Fermions at fillings 1/5, 3/8 and 2/3 of the lowest Landau level, with dipolar repulsion

Spin-polarized fermions on the infinite plane are confined to the lowest Landau level, with ν particles per flux quantum. Lengths are in magnetic lengths. Parallel dipoles stand side by side in a frozen Gaussian transverse state with oscillator length 0.8. The net contact term is tuned to zero, and the rest falls as 1/r³. The pair potential is v(r) = (4/√π) ∫₀^∞ s² exp(−s²r²) ds/(1 + 1.28s²)^(3/2). We bound ε, the least interaction energy per particle less the uniform mean field, in this projected model.

Bounds are rounded outwards: lower ones and their terms down, and upper ones (the trial states' energies) up. Gaps and percentages come from the printed numbers.

The guiding centres Rⱼ have a structure factor s = ⟨|Σⱼ exp(ik·Rⱼ)|²⟩/N ≥ 0, averaged over angles and without the mean density's peak. Write x = k² and [f] = ∫s f exp(−x/2) dx. A particle has on average aₘ = 2ν − 2(−1)ᵐ + [Lₘ] ≥ 0 partners of relative angular momentum m, with Laguerre's Lₘ(x). The statistics make aₘ = 0 for even m. Pairs of holes can't be negative in number either, so aₘ ≥ 8 − 4/ν for odd m. With U = v̂/(4π), ε = ε₀ + [U]/2, where ε₀ = −½∫U exp(−x/2) dx = −0.196699, rounded down. Since s ≥ 0, any W ≤ U has [W] ≤ [U]. A certificate is a W whose moment the constraints bound from below. Interval arithmetic proves each inequality for all x > 0.

Those are the pair constraints. For three-fermion operators O, ⟨O†O + OO†⟩ ≥ 0 gives matrix conditions on the same unknowns. T2 is for a pair with odd m and a hole with angular momentum j about it, up to some m + j. Its diagonal is aₘ/4 + [ψ] ≥ 1, where ψ = 2(i!/(i + l)!) xˡ Lᵢ⁽ˡ⁾(x)² exp(−x/2), i = min(m, j) and l = |m − j|. T1 is for three particles, up to some total angular momentum, and starts with 3a₁ + a₃ ≥ 16 − 16/(3ν).

ν = 1/5.
W = 0.2081L₀ + 0.0431L₁ + 0.0116L₂ + 0.0032L₃ = 0.266 − 0.0759x + 0.0212x²/2 − 0.0032x³/6 ≤ U

x | 0.5 | 1 | 1.8 | 4 | 7.6 | 10 | 15
U | 0.2615 | 0.2069 | 0.1608 | 0.1045 | 0.0685 | 0.0560 | 0.0408
W | 0.2306 | 0.2002 | 0.1606 | 0.0979 | 0.0673 | 0.0337 | −0.2875

So [W] = 0.3468 − 0.532ν + 0.0431a₁ + 0.0032a₃, and ε ≥ −0.196699 + 0.120200 = −0.076499.

ν = 3/8.
W = 0.194L₀ + 0.0343L₁ + 0.0078L₂ + 0.0017L₃ = 0.2378 − 0.055x + 0.0129x²/2 − 0.0017x³/6 ≤ U

x | 0.5 | 1 | 2 | 2.7 | 4 | 8 | 15
U | 0.2615 | 0.2069 | 0.1528 | 0.1309 | 0.1045 | 0.0660 | 0.0408
W | 0.2119 | 0.1890 | 0.1513 | 0.1307 | 0.1029 | 0.0655 | −0.0922

So [W] ≥ 0.15627 + 0.0292a₁ + 0.0017(3a₁ + a₃ − 16/9), and ε ≥ −0.19670 + 0.07813 = −0.11857.

ν = 2/3. Use T2 for m = 1 and j = 2, with ψ = x(2 − x)² exp(−x/2). The optimum with pair constraints alone violates it, with a₁/4 + [ψ] = 0.925.
W = 0.1958L₀ + 0.03665L₁ + 0.0066L₂ + 0.0008L₃ + 0.0042ψ = 0.23985 − 0.05225x + 0.009x²/2 − 0.0008x³/6 + 0.0042ψ ≤ U

x | 0.5 | 1 | 2.4 | 4 | 5.8 | 12.6
U | 0.2615 | 0.2069 | 0.1394 | 0.1045 | 0.0825 | 0.0469
W | 0.2185 | 0.1945 | 0.1390 | 0.1034 | 0.0815 | 0.0401

So [W] = 0.0871 + 0.0332(a₁ − 2) + 0.0042(a₁/4 + [ψ] − 1) + 0.0008(3a₁ + a₃ − 8), and ε ≥ −0.196699 + 0.043550 = −0.153149.

Upper bounds come from Hartree–Fock states. Uniform occupation gives νε₀, and each density wave adds its direct energy less its exchange. Each crystal starts as named and is iterated towards self-consistency, which changes its pattern where marked.

State | ν = 1/5 | ν = 3/8 | ν = 2/3
uniform occupation | −0.03933 | −0.0737 | −0.13113
stripes | −0.06351 (period 4.6) | −0.0997 (period 4) | −0.14439 (period 4)
triangular Wigner crystal | −0.07108 | −0.1057 | −0.14791 (of holes)
triangular crystal of 2-particle bubbles | −0.06767 (relaxed to a honeycomb) | −0.0943 | −0.14051 (of holes)

Optimized lower bounds follow, first from the pair constraints up to a given m, and last with one group of them left out.

Constraints | ν = 1/5 | ν = 3/8 | ν = 2/3 | Time
s ≥ 0 alone | −0.19670 | −0.1967 | −0.19670 | –
m ≤ 1 | −0.08758 | −0.1223 | −0.15552 | 0.03 s
m ≤ 3 | −0.07626 | −0.1195 | −0.15330 | 0.04 s
m ≤ 5 | −0.07421 | −0.1190 | −0.15330 | 0.04 s
m ≤ 7 | −0.07391 | −0.1190 | −0.15330 | 0.04 s
m ≤ 11 | −0.07390 | −0.1187 | −0.15313 | 0.08 s
m ≤ 15 | −0.07386 | −0.1187 | −0.15305 | 0.09 s
m ≤ 19 | −0.07383 | −0.1186 | −0.15305 | 0.1 s
pairs and T1 to 15 | −0.07383 | −0.1181 | −0.15305 | 0.2 s
pairs and T2 to 4 | −0.07383 | −0.1186 | −0.15284 | 0.1 s
pairs and T2 to 10 | −0.07375 | −0.1166 | −0.15200 | 0.3 s
pairs and T1 to 15 and T2 to 16 | −0.07349 | −0.1164 | −0.15185 | 1.1 s
m ≤ 19 without the statistics' zeros | −0.07386 | −0.1194 | −0.15324 | –
m ≤ 19 without aₘ ≥ 0 | −0.10989 | −0.1289 | −0.15305 | –
m ≤ 19 without hole pairs | – | – | −0.16053 | –

With gaps relative to the best trial state's gain over uniform occupation:
At ν = 1/5, −0.07349 ≤ ε ≤ −0.07108 (7.6%); T1 and T2 close 12% of the gap that pairs leave.
At ν = 3/8, −0.1164 ≤ ε ≤ −0.1057 (33%); T1 and T2 close 17% of the gap that pairs leave.
At ν = 2/3, −0.15185 ≤ ε ≤ −0.14791 (23%); T1 and T2 close 23% of the gap that pairs leave.

The first amplitudes at the relaxations' optima are uncertified, and 0 means under 0.0005.

m | 1 | 3 | 5 | 7
pseudopotential Vₘ | 0.0705 | 0.0205 | 0.0102 | 0.00636
ν = 1/5: aₘ with pair constraints | 0 | 0 | 0 | 0.83
with T1 and T2 | 0 | 0 | 0.29 | 1.29
in the best trial state | 0.01 | 0.17 | 0.71 | 1.38
ν = 3/8: aₘ with pair constraints | 0 | 1.37 | 4.63 | 0.57
with T1 and T2 | 0 | 2.39 | 2.19 | 1.22
in the best trial state | 0.46 | 1.80 | 2.13 | 1.34
ν = 2/3: aₘ with pair constraints | 2.00 | 2.19 | 4.48 | 2.45
with T1 and T2 | 2.00 | 2.72 | 3.22 | 2.71
in the best trial state | 2.14 | 2.70 | 3.04 | 2.76